Sums of squares for the gap of a qutrit chain with a matrix-product ground state

On an infinite chain with the states |0⟩, |1⟩, |2⟩, Ω has amplitudes ⋯A(s₁)A(s₂)⋯, where
A(0) = [[1,0,0], [0,1,0], [0,0,2]]
A(1) = [[0,0,0], [1,0,0], [0,−1,0]]
A(2) = [[0,1,0], [0,0,1], [0,0,0]]
In H = Σhᵢ, each h projects 3 adjacent sites on the kernel of their density matrix in Ω. Bound the bulk gap Δ.

All bounds are rounded outwards (lower ones down, upper ones up). The percentage width comes from the printed bounds.

The entries of A(s₁)A(s₂)A(s₃) give the 3-site states that occur in Ω:
(1,1): |000⟩ + |021⟩ + |201⟩ + |210⟩
(1,2): |002⟩ + |020⟩ + |200⟩ + |212⟩ − |221⟩
(1,3): |022⟩ + |202⟩ + 2|220⟩
(2,1): |001⟩ + |010⟩ + |100⟩ + |121⟩ − |211⟩
(2,2): |000⟩ + |012⟩ − |021⟩ + |102⟩ + |120⟩ − 2|201⟩ − |210⟩
(2,3): |002⟩ + 2|020⟩ + |122⟩ + 4|200⟩ − |212⟩
(3,1): −2|011⟩ − |101⟩ − |110⟩
(3,2): −4|001⟩ − 2|010⟩ − |100⟩ − |112⟩ + |121⟩
(3,3): 8|000⟩ − 2|012⟩ − |102⟩ − 2|120⟩
They span 9 of 27 dimensions. Products of length 2 span all 3×3 matrices and 3 sites have exactly 9 zero-energy states. So on any longer stretch those differ only by their end indices, and Ω is the infinite chain's only one. The range of h, split into the parts P that it does not mix, is the orthogonal complement, spanned by these orthogonal vectors (squared norms in brackets):
P₁: φ₁ = |111⟩ (1)
P₂: φ₂ = |222⟩ (1)
P₃: φ₃ = |012⟩ − |120⟩ (2); φ₄ = |021⟩ − |210⟩ (2); φ₅ = |012⟩ + |021⟩ − 4|102⟩ + |120⟩ − 2|201⟩ + |210⟩ (24); φ₆ = 8|000⟩ + 21|012⟩ − 23|021⟩ − 20|102⟩ + 21|120⟩ + 38|201⟩ − 23|210⟩ (3848)
P₄: φ₇ = |010⟩ − |100⟩ − |112⟩ (3); φ₈ = |100⟩ − |112⟩ + |211⟩ (3); φ₉ = |010⟩ − |100⟩ + 2|112⟩ + 3|121⟩ + 3|211⟩ (24); φ₁₀ = 24|001⟩ − 27|010⟩ − 13|100⟩ − 14|112⟩ + 15|121⟩ − |211⟩ (1896)
P₅: φ₁₁ = |002⟩ − |020⟩ + |122⟩ (3); φ₁₂ = |002⟩ − |122⟩ + |221⟩ (3); φ₁₃ = |002⟩ − |020⟩ − 2|122⟩ − 3|212⟩ − 3|221⟩ (24); φ₁₄ = 13|002⟩ + 27|020⟩ + 14|122⟩ − 24|200⟩ − 15|212⟩ + |221⟩ (1896)
P₆: φ₁₅ = |101⟩ − |110⟩ (2); φ₁₆ = |011⟩ − |101⟩ − |110⟩ (3)
P₇: φ₁₇ = |022⟩ − |202⟩ (2); φ₁₈ = |022⟩ + |202⟩ − |220⟩ (3)

The transfer map E(X) = ΣA(s)XA(s)ᵀ is [[1,1,0], [1,1,1], [0,1,4]] on X₁₁,X₂₂,X₃₃, [[1,1], [−1,2]] on X₁₂,X₂₃ (likewise transposed) and 2 on X₁₃ (likewise transposed). From (x − 2)²(x² − 3x + 3)²(x³ − 6x² + 7x + 1) = 0 its top eigenvalue is λ = 4.330, with left eigenvector L = diag(1, 3.330, 10.09) and right R = diag(1, 3.330, 10.09). The next in modulus is 2, so the correlation length is 1.29.

Upper bound. Superpose, with phases zˣ = e^(ikx), the states in which site x has B in place of A, where B(0) = e₂₂ + 3e₃₃, B(1) = 2e₃₂, B(2) = 0 in matrix units eᵢⱼ. A term of H feels only the copies with B under it, and each φ with N ≠ 0 contributes (from unrounded λ, L and R, here and below):
φ | N = ⟨φ|BAA + zABA + z²AAB⟩ | tr(N†LNR)/‖φ‖²
φ₃ | (1−z²)e₂₂ + (−7+4z+3z²)e₃₃ | 3777.5 − 1628.7 cos k − 2148.8 cos 2k
φ₄ | (−1−2z+3z²)e₂₂ | 77.625 − 44.357 cos k − 33.268 cos 2k
φ₅ | −2ze₁₁ + (8z−6z²)e₂₂ + (−7+8z−3z²)e₃₃ | 563.82 − 722.98 cos k + 178.14 cos 2k
φ₆ | 38ze₁₁ + (52−152z+158z²)e₂₂ + (77+200z+33z²)e₃₃ | 1390.5 + 979.99 cos k + 181.79 cos 2k
φ₇ | e₂₁ + (−7+5z−z²)e₃₂ | 841.06 − 895.94 cos k + 156.79 cos 2k
φ₈ | 2ze₂₁ + (−z−z²)e₃₂ | 26.839 + 22.399 cos k
φ₉ | (1+6z)e₂₁ + (−7+5z−7z²)e₃₂ | 177.32 − 194.32 cos k + 137.19 cos 2k
φ₁₀ | (−3+22z)e₂₁ + (−147−239z+229z²)e₃₂ | 2325.3 − 694.80 cos k − 1193.0 cos 2k
φ₁₁ | −z²e₁₂ + (−1+z−3z²)e₂₃ | 124.30 − 89.594 cos k + 67.196 cos 2k
φ₁₂ | 2z²e₁₂ + (1+z)e₂₃ | 26.839 + 22.399 cos k
φ₁₃ | −7z²e₁₂ + (−1−5z−3z²)e₂₃ | 55.796 + 55.997 cos k + 8.3995 cos 2k
φ₁₄ | (−24z+5z²)e₁₂ + (67−161z−63z²)e₂₃ | 610.27 − 23.245 cos k − 149.60 cos 2k
φ₁₅ | −ze₃₁ | 5.0446
φ₁₆ | (−7+5z)e₃₁ | 248.87 − 235.42 cos k
φ₁₇ | −ze₁₃ | 5.0446
φ₁₈ | (z−3z²)e₁₃ | 33.631 − 20.179 cos k
The sum 10290 − 3469 cos k − 2795 cos 2k, over λ³tr(LR) = 9246, is the energy per site: 0.4354 at k = 0. Less their component 1.12 along Ω, copies 0,1,2,3 sites apart overlap by 0.888, 0.236, 0.0634, 0.0274, and the Fourier sum of all overlaps is the squared norm per site, 1.580. So Δ ≤ 0.276. The single mode Σₓe^(ikx)(Oₓ − ⟨O⟩)Ω with O = |0⟩⟨0| and k = 0 gives 0.312. Optimizing B on 1, 2, 3, 4 sites (18, 54, 162, 486 parameters, 1 s) gives Δ ≤ 0.275, 0.209, 0.184, 0.176 at k = 0.

Lower bounds. Let εₘ be the least nonzero level of m consecutive terms with open ends. Terms more than 2 apart commute, so their products are ≥ 0, and ‖h‖ ≤ 1. Squaring the block and adding its translates, as Knabe did, then gives Δ ≥ (mεₘ − 2²)/(m − 2), which no length below makes positive. More flexibly, a semidefinite program makes Σᵢⱼhᵢhⱼ/(m − |i − j|) − γΣhᵢ/m + Y⊗1 − 1⊗Y ≥ 0 on the block, where Y acts on the excited states of m − 1 terms, within each class of strings that they connect. Over all translates Y cancels and only distant products are missing, so H² ≥ γH and Δ ≥ γ.
m | largest matrix | εₘ ≥ | unknowns in Y | γ | seconds
3 | 51 | 0.0990 | 458 | fails (≈ −0.21) | 0.1
4 | 141 | 0.1058 | 4210 | 0.108 | 13
5 | 393 | 0.1141 | – | not run | 0.3

What mattered at m = 4. Each version of that inequality is limited by a worst block state (uncertified), whose products at distance 0, 1, … add up to about the best γ, in units of its energy. With Y = 0 it has 18, 32, 32, 18% of its energy on successive terms, whereas Y forces equal shares.
version | % of its energy in the leading parts of h | products by distance | γ
Y = 0 | P₃: 52, P₄: 23, P₅: 23, P₆: 1, the rest: 1 | 1.000, −0.752, −0.675, 0.161 | none
no products beyond distance 2 | P₃: 46, P₄: 26, P₅: 26, P₆: 1, the rest: 1 | 1.000, −0.634, −0.565 | none
full | P₃: 52, P₄: 23, P₅: 23, P₆: 1, the rest: 1 | 1.000, −0.550, −0.583, 0.241 | 0.108
The best trial state puts <0.1, <0.1, 51.2, 23.2, 23.2, 1.2, 1.2% of its energy in P₁, P₂, P₃, P₄, P₅, P₆, P₇.

So 0.108 ≤ Δ ≤ 0.176, a width of 39% of the upper bound. A ring of 9 sites has gap 0.161 (uncertified).